Consistent marginals for the self-dual ANNNI chain

Each site n ∈ ℤ has a spin ½, with Pauli matrices Xₙ, Yₙ, Zₙ, and

H = Σₙ [−XₙXₙ₊₁ − Zₙ + 0.5 (ZₙZₙ₊₁ + XₙXₙ₊₂)].

Bound the ground-state energy per site, e, by requiring a cluster's density matrix to look translation invariant.

Gaps and percentages come from the printed, rounded numbers, unless stated otherwise.

On sites 1…6, sharing each term equally among its copies gives

K = −(1/5) (X₁X₂ + X₂X₃ + X₃X₄ + X₄X₅ + X₅X₆) − (1/6) (Z₁ + Z₂ + Z₃ + Z₄ + Z₅ + Z₆) + (1/10) (Z₁Z₂ + Z₂Z₃ + Z₃Z₄ + Z₄Z₅ + Z₅Z₆) + (1/8) (X₁X₃ + X₂X₄ + X₃X₅ + X₄X₆),

whose translates add up to H. The sectors of K begin at −1.06244 for even parity of the number of steps down from all spins up and −0.989 for odd. So e ≥ −1.0625 (bounds are verified and rounded outwards). Averaged over translations, the true state has the same reduced density matrix (marginal) on sites 1…5 and on 2…6, and minimizing ⟨K⟩ under that condition raises the bound to −0.9677. To see what matters, each row below requires one more operator to have the same mean on all its copies in the cluster. Each was picked for its gain and simplicity, from up to 13 tried at that step.

operator | copies' means in the previous optimal density matrix | e ≥ | part of the full gain so far | lost if only this row is dropped (from unrounded values)
Zₙ | 0.81, −0.15, 0.48, 0.48, −0.15, 0.81 | −1.0115 | 54% | 30%
XₙXₙ₊₁ | 0.64, 0.07, 0.44, 0.07, 0.64 | −0.9799 | 87% | 38%
ZₙZₙ₊₁Zₙ₊₂Zₙ₊₃ | −0.02, 0.22, −0.02 | −0.9735 | 94% | 7%
ZₙZₙ₊₂ | 0.233, 0.179, 0.179, 0.233 | −0.9729 | 95% | 0.7%

The multipliers of these conditions add terms that cancel between translates. Rounded, they give the certificate

K′ = −0.12 X₁X₂ − 0.25 X₂X₃ − 0.26 X₃X₄ − 0.25 X₄X₅ − 0.12 X₅X₆ − 0.1 Z₁ − 0.17 Z₂ − 0.23 Z₃ − 0.23 Z₄ − 0.17 Z₅ − 0.1 Z₆ + 0.1 Z₁Z₂ + 0.1 Z₂Z₃ + 0.1 Z₃Z₄ + 0.1 Z₄Z₅ + 0.1 Z₅Z₆ + 0.12 X₁X₃ + 0.13 X₂X₄ + 0.13 X₃X₅ + 0.12 X₄X₆ − 0.02 Z₁Z₂Z₃Z₄ + 0.04 Z₂Z₃Z₄Z₅ − 0.02 Z₃Z₄Z₅Z₆ + 0.01 Z₁Z₃ − 0.01 Z₂Z₄ − 0.01 Z₃Z₅ + 0.01 Z₄Z₆.

The sectors of K′ begin at −0.97694 for even parity and −0.970 for odd. So e ≥ −0.9770. The last row's −0.9729 uses the multipliers before rounding, and the full −0.9677 uses all the conditions, in separate certificates.

Matrix-product states of bond dimension χ give e ≤ −0.926 (χ = 2), −0.939 (χ = 4), −0.945 (χ = 8), −0.946 (χ = 16) and −0.947 (χ = 32). The best product state found has −0.8750, so the correlation energy is about 0.0720. The table's three lower bounds impose no condition, equal means for the terms of H, and equal marginals. The gap from the third to −0.947 is given relative to the correlation energy.

cluster | states | no condition | terms of H | marginals | gap | time
1, 2, 3 | 8 | −1.206 | −1 | −1 | 74% | 0.3 s
1…4 | 16 | −1.105 | −1 | −1 | 74% | 0.03 s
1…5 | 32 | −1.119 | −1 | −1 | 74% | 0.04 s
1…6 | 64 | −1.0625 | −0.979 | −0.9677 | 29% | 0.09 s
1…7 | 128 | −1.045 | −0.969 | −0.962 | 21% | 0.6 s

Hence −0.962 ≤ e ≤ −0.947. The lower bound comes from the marginals on sites 1…7, by a separate certificate that is not printed. On sites 1…7, operators outside H close 32% of the gap left at −0.969.

uncertified mean | optimum on 6 spins | on 7 | trial state
XₙXₙ₊₁ | 0.380 | 0.370 | 0.373
Zₙ | 0.384 | 0.366 | 0.365
ZₙZₙ₊₁ | −0.201 | −0.229 | −0.217
XₙXₙ₊₂ | −0.208 | −0.222 | −0.201
ZₙZₙ₊₁Zₙ₊₂Zₙ₊₃ | 0.004 | 0.021 | −0.013
ZₙZₙ₊₂ | 0.201 | 0.208 | 0.208

The optimum has entropy 1.30 bits on sites 1…6 but 1.68 on 1…5, a drop that no translation-invariant state can have. On 1…7 the drop is 0.25 bits.

With coefficient g on O = XₙXₙ₊₂, equal marginals within sites 1…6 and freshly optimized trial states with χ ≤ 16 give:

g | e ≥ | e ≤ | product state | gap | ⟨O⟩ at the optimum | in the trial state
0.25 | −1.021 | −1.002 | −0.950 | 37% | 0.586 | 0.628
0.5 | −0.9677 | −0.946 | −0.8750 | 31% | −0.208 | −0.192
0.75 | −1.088 | −1.062 | −0.991 | 37% | −0.627 | −0.586
1 | −1.254 | −1.225 | −1.167 | 50% | −0.702 | −0.717
1.5 | −1.677 | −1.647 | −1.625 | 136% | −0.904 | −0.922